Energy bounds for the spin-1 XXZ chain with correlated random bonds

An infinite chain has spins Sₙ of length 1 (ħ = 1). A bond of type A adds SˣₙSˣₙ₊₁ + SʸₙSʸₙ₊₁ + 2 SᶻₙSᶻₙ₊₁ to H, and one of type B adds 0.5 (SˣₙSˣₙ₊₁ + SʸₙSʸₙ₊₁) + SᶻₙSᶻₙ₊₁. The letters form a Markov chain: A follows A with probability 1/4, and follows B with probability 1. Bound the ground-state energy per site, e.

Bounds are rounded outwards (lower ones down, upper ones up). Gaps come from the printed bounds.

A and B have frequencies 4/7 and 3/7. Share each term equally among the windows of three spins that hold it. H is the sum of the windows' operators, so e is at least the mean of their lowest levels.

bonds | frequency | operator | lowest level
AA | 1/7 | 0.5 (Sˣ₁Sˣ₂ + Sʸ₁Sʸ₂) + Sᶻ₁Sᶻ₂ + 0.5 (Sˣ₂Sˣ₃ + Sʸ₂Sʸ₃) + Sᶻ₂Sᶻ₃ | −2.2594
AB | 3/7 | 0.5 (Sˣ₁Sˣ₂ + Sʸ₁Sʸ₂) + Sᶻ₁Sᶻ₂ + 0.25 (Sˣ₂Sˣ₃ + Sʸ₂Sʸ₃) + 0.5 Sᶻ₂Sᶻ₃ | −(3 + √15)/4 ≈ −1.7182
BA | 3/7 | 0.25 (Sˣ₁Sˣ₂ + Sʸ₁Sʸ₂) + 0.5 Sᶻ₁Sᶻ₂ + 0.5 (Sˣ₂Sˣ₃ + Sʸ₂Sʸ₃) + Sᶻ₂Sᶻ₃ | −(3 + √15)/4 ≈ −1.7182

So e ≥ −1.7956.

On four spins equal shares give −1.7967. Shares may depend on the word, if they still add up along the chain. These optimized and rounded ones do better:

bonds | frequency | operator | lowest level
AAA | 1/28 | 0.4 (Sˣ₁Sˣ₂ + Sʸ₁Sʸ₂) + 0.3 Sᶻ₁Sᶻ₂ + 0.2 (Sˣ₂Sˣ₃ + Sʸ₂Sʸ₃) + 1.4 Sᶻ₂Sᶻ₃ + 0.4 (Sˣ₃Sˣ₄ + Sʸ₃Sʸ₄) + 0.3 Sᶻ₃Sᶻ₄ | −2.2401
AAB | 3/28 | 0.4 (Sˣ₁Sˣ₂ + Sʸ₁Sʸ₂) + 0.3 Sᶻ₁Sᶻ₂ + 0.4 (Sˣ₂Sˣ₃ + Sʸ₂Sʸ₃) + 1.5 Sᶻ₂Sᶻ₃ + 0.2 (Sˣ₃Sˣ₄ + Sʸ₃Sʸ₄) + 0.2 Sᶻ₃Sᶻ₄ | −2.2152
ABA | 3/7 | 0.2 (Sˣ₁Sˣ₂ + Sʸ₁Sʸ₂) + 0.2 Sᶻ₁Sᶻ₂ + 0.1 (Sˣ₂Sˣ₃ + Sʸ₂Sʸ₃) + 0.6 Sᶻ₂Sᶻ₃ + 0.2 (Sˣ₃Sˣ₄ + Sʸ₃Sʸ₄) + 0.2 Sᶻ₃Sᶻ₄ | −1.1267
BAA | 3/28 | 0.2 (Sˣ₁Sˣ₂ + Sʸ₁Sʸ₂) + 0.2 Sᶻ₁Sᶻ₂ + 0.4 (Sˣ₂Sˣ₃ + Sʸ₂Sʸ₃) + 1.5 Sᶻ₂Sᶻ₃ + 0.4 (Sˣ₃Sˣ₄ + Sʸ₃Sʸ₄) + 0.3 Sᶻ₃Sᶻ₄ | −2.2152
BAB | 9/28 | 0.2 (Sˣ₁Sˣ₂ + Sʸ₁Sʸ₂) + 0.2 Sᶻ₁Sᶻ₂ + 0.6 (Sˣ₂Sˣ₃ + Sʸ₂Sʸ₃) + 1.6 Sᶻ₂Sᶻ₃ + 0.2 (Sˣ₃Sˣ₄ + Sʸ₃Sʸ₄) + 0.2 Sᶻ₃Sᶻ₄ | −2.2536

So e ≥ −1.7620.

From above, cut the chain into blocks in symmetrized ground states, so that cut bonds average to zero. For example, open blocks have ground energies −2.732 for A, −1.366 for B, −6.762 for AAA, −5.587 for AAB, −5.883 for ABA and −4.449 for BAB. Cuts chosen from left to right, each after seeing the bonds of the longest allowed block and the next bond, give e ≤ −1.248 for blocks of up to 2 spins, −1.488 for 4, −1.566 for 6 and −1.607 for 8.

In the optimized lower bounds below, each window may pass to the next any operator on their common spins, which can beat the shares printed above. A gap is the distance to −1.607, as a fraction of |e| ≈ 1.607.

spins | words | equal shares | gap | optimized | gap | time
3 | 3 | −1.7956 | 12% | −1.768 | 10% | 0.3 s
4 | 5 | −1.7967 | 12% | −1.757 | 9.3% | 1 s
5 | 8 | −1.763 | 9.7% | −1.733 | 7.8% | 13 s

Hence −1.733 ≤ e ≤ −1.607. The lower bound comes from the optimized windows of five spins in this table, by a separate certificate that is not printed. As an uncertified estimate, a matrix-product state on a typical sample of 1500 bonds has −1.726 per site.